Proving Temple's hypothesis for ¹Σ⁺ and ³Π in LiHe₂H⁶⁺ (line with spacings R, 3R/2 and R, R = 1.25 bohr)

Two electrons move in the continuum around fixed nuclei: He(1), Li, H and He(2) lie on a line in that order, with spacings R, 3R/2 and R, where R = 1.25. In atomic units Ĥ = h₁ + h₂ + 1/r₁₂, with h = −∇²/2 − 2/r_He(1) − 3/r_Li − 1/r_H − 2/r_He(2). Energies omit the nuclear repulsion, 2/1.25 + 6/1.25 + 3/1.875 + 2/3.125 + 6/3.125 + 4/4.375 ≈ 11.474. The point group is C∞v, of whose rotations about the z axis only multiples of 45° are used to sort the states. In each of the sectors ¹Σ⁺ (totally symmetric) and ³Π (transforming like x), the levels are E₀ ≤ E₁ ≤ …, with each multiplet counted once. How much repulsion must a bound on E₁ keep for Temple's inequality to bound E₀?

Bounds are rounded outwards (lower ones and ρ down, upper ones up). Gaps and widths come from the printed numbers, and the gaps are rounded up.

For a normalized ψ of K symmetrized correlated Gaussians, λ = ⟨Ĥ⟩ is an upper bound and r = (Ĥ − λ)ψ is the residual. If λ < ρ ≤ E₁, then (Ĥ − E₀)(Ĥ − ρ) ≥ 0, which gives Temple's E₀ ≥ λ − ‖r‖²/(ρ − λ). Even with half its kinetic energy, h is certified to stay above −14.1. So with T the electrons' kinetic energy and any s > 0, Ĥ + c ≥ (T + s)/2 for c = 28.2 + s/2. Dividing the product by Ĥ + c discounts the residual's short wavelengths, and gives the weighted bound E₀ ≥ λ − μ(ρ + c)/(ρ − λ) for a certified μ ≥ 2⟨r|(T + s)⁻¹|r⟩. Both norms are rounded up far enough to cover the rounding of λ.

The states of h below −1.85 are counted by the eigenvalues above 1 of its Birman–Schwinger kernel. Expanding that in 1540 Sturmians, with a bound on the rest, shows that eigenvalue number 19 is at most 0.986, so there are only 18: 8×σ + 4×π + δ. Gaussian orbitals |i⟩ approximate those, and 4×σ + π more, marked °, allow for correlation. Bounds on their residuals prove h ≥ Σ eᵢ|i⟩⟨i| − 1.85(1 − P), where P projects on all 24. These are the main ones used below, with their radius about the centre of charge, their mean inverse distance from each kind of centre (which shows where they sit) and their e:

orbital | √⟨r²⟩ | ⟨1/r_He(1)⟩ | ⟨1/r_Li⟩ | ⟨1/r_H⟩ | ⟨1/r_He(2)⟩ | e
1σ | 0.974 | 0.88 | 2.94 | 0.52 | 0.31 | −7.329
2σ | 1.91 | 2.06 | 1.02 | 0.38 | 0.26 | −4.893
3σ | 2.16 | 0.30 | 0.42 | 1.10 | 1.65 | −4.417
4σ | 1.76 | 0.42 | 0.74 | 0.96 | 0.96 | −3.584
1π | 1.6 | 0.68 | 0.92 | 0.47 | 0.30 | −3.429
2π | 2.2 | 0.44 | 0.50 | 0.63 | 0.50 | −2.627
6σ | 2.4 | 0.71 | 0.72 | 0.54 | 0.45 | −2.369
3π | 2.6 | 0.50 | 0.52 | 0.45 | 0.44 | −2.174
4π | 2.9 | 0.39 | 0.47 | 0.37 | 0.34 | −1.920
5π° | 2.1 | 0.63 | 1.33 | 0.44 | 0.29 | −0.912
11σ° | 1.9 | 0.82 | 1.38 | 0.65 | 0.62 | −0.774

Without repulsion a configuration has its bare energy, the sum of its e. A state with an electron outside P is only known to lie above −7.329 − 1.85 = −9.179, a ceiling on every bound from these orbitals. Bazley's projection restores part of the repulsion: by Cauchy–Schwarz, 1/r₁₂ is at least the operator that is (Q r₁₂ Q)⁻¹ on a set Q of configurations and 0 elsewhere, so that replacement lowers every level. A bound is set either by an eigenvalue of the matrix inside Q or by something left outside. Q starts from the lowest two configurations. Each later step adds the lowest one outside if that holds the bound down, and otherwise the one that gains most at that step. The first few give a certificate: with their bare energies D on a diagonal and a rounded matrix M ≥ Q r₁₂ Q, completing squares in D + M⁻¹ − x leaves as many negative ones as there are eigenvalues below x. That is done with the exact M⁻¹ and shown rounded, without terms under 0.0005, and rounding M and x can leave it a little below the table's row for the same configurations. The conclusions use each table's last row, and not these short certificates. Each table also shows how far below λ the two bounds on E₀ fall with that ρ, rounded up.

¹Σ⁺ has 12·13/2 (σ⊗σ) + 5·6/2 (π⊗π) + 1·2/2 (δ⊗δ) = 94 configurations. With K = 256 (35 s), λ = −12.9707746, ‖r‖² = 0.350, s = 5, c = 30.7 and μ = 3.45×10⁻⁶.

added to Q | its bare energy | ρ set by | ρ | ρ − λ | Temple gap | weighted gap
nothing |  | 1σ 2σ | −12.222 | 0.7487746 | 0.468 | 0.0000852
(1σ)² | −7.329 − 7.329 = −14.658 | 1σ 2σ | −12.222 | 0.7487746 | 0.468 | 0.0000852
1σ 2σ | −7.329 − 4.893 = −12.222 | 1σ 3σ | −11.746 | 1.2247746 | 0.286 | 0.0000534
1σ 3σ | −7.329 − 4.417 = −11.746 | Q's matrix | −11.425 | 1.5457746 | 0.227 | 0.0000431
1σ 4σ | −7.329 − 3.584 = −10.913 | Q's matrix | −11.420 | 1.5507746 | 0.226 | 0.0000429
1σ 6σ | −7.329 − 2.369 = −9.698 | Q's matrix | −11.412 | 1.5587746 | 0.225 | 0.0000427
1σ 11σ° | −7.329 − 0.774 = −8.103 | Q's matrix | −11.410 | 1.5607746 | 0.225 | 0.0000427
all 94 |  | Q's matrix | −11.395 | 1.5757746 | 0.223 | 0.0000423

Dropping the repulsion already gives ρ > λ. For the first three, with x = −11.426:

rows of M | rows of M⁻¹, to four decimals | diagonal of D + M⁻¹ − x
0.750  −0.156  −0.078 | 1.3748  0.1768  0.0455 | −1.8572
−0.156  1.243  −0.117 | 0.1768  0.8304  0.0394 | 0.0344
−0.078  −0.117  2.814 | 0.0455  0.0394  0.3583 | 0.0383

The quadratic form is about −1.857(v₁ − 0.095v₂ − 0.024v₃)² + 0.0512(v₂ + 0.854v₃)² + 0.0020v₃². Outside Q nothing is below 1σ 4σ at −10.913, so E₁ ≥ −11.426, against the table's −11.425.

³Π has 12·5 (σ⊗π) + 5·1 (π⊗δ) = 65 configurations. With K = 256 (59 s), λ = −9.98764, ‖r‖² = 0.555, s = 10, c = 33.2 and μ = 3.14×10⁻⁵. This ψ also reaches ³Φ, which Bazley's bound puts above −9.179.

added to Q | its bare energy | ρ set by | ρ | ρ − λ | Temple gap | weighted gap
nothing |  | 1σ 2π | −9.956 | 0.03164 | 17.6 | 0.02307
1σ 1π | −7.329 − 3.429 = −10.758 | 1σ 2π | −9.956 | 0.03164 | 17.6 | 0.02307
1σ 2π | −7.329 − 2.627 = −9.956 | Q's matrix | −9.531 | 0.45664 | 1.22 | 0.00163
1σ 5π° | −7.329 − 0.912 = −8.241 | Q's matrix | −9.528 | 0.45964 | 1.21 | 0.00162
1σ 4π | −7.329 − 1.920 = −9.249 | Q's matrix | −9.524 | 0.46364 | 1.20 | 0.00161
2σ 3π | −4.893 − 2.174 = −7.067 | Q's matrix | −9.523 | 0.46464 | 1.20 | 0.00161
2σ 2π | −4.893 − 2.627 = −7.520 | Q's matrix | −9.522 | 0.46564 | 1.20 | 0.00160
all 65 |  | Q's matrix | −9.518 | 0.46964 | 1.19 | 0.00159

Dropping the repulsion already gives ρ > λ. For the first three, with x = −9.529:

rows of M | rows of M⁻¹, to four decimals | diagonal of D + M⁻¹ − x
1.476  −0.154  −0.174 | 0.6918  0.0502  0.0764 | −0.5372
−0.154  2.389  −0.175 | 0.0502  0.4254  0.0492 | −0.0016
−0.174  −0.175  1.690 | 0.0764  0.0492  0.6047 | 1.8927

The quadratic form is about 1.893(v₃ + 0.040v₁ + 0.026v₂)² − 0.540(v₁ − 0.089v₂)² + 0.0014v₂². Outside Q nothing is below 1σ 3π at −9.503, so E₁ ≥ −9.529, against the table's −9.528.

Below, E₀ is enclosed by λ and the smallest gap. Separate Ritz calculations bound E₁ from above. The width of E₀'s enclosure is given relative to the ionization energy (the ion's ground energy, from a separate trial function, less this level's upper bound: −7.315 + 12.970 = 5.655 for ¹Σ⁺, −7.315 + 9.987 = 2.672 for ³Π).

sector | leading configurations of E₀ → E₁ (uncertified) | E₀ | width | E₁ | E₁ − E₀
¹Σ⁺ | (1σ)² (95%) → 1σ 3σ (87%) | [−12.9708169, −12.9707746] | 0.00075% | [−11.395, −11.365] | [1.575, 1.606]
³Π | 1σ 1π (96%) → 1σ 2π (93%) | [−9.98923, −9.98764] | 0.060% | [−9.518, −9.472] | [0.469, 0.518]

The second Ritz value of ψ's Gaussians, −11.344 in ¹Σ⁺, is above E₁ and would be a false ρ. ³Π is not the lowest triplet, as a separate trial function gives ³Σ⁺ ≤ −11.43383.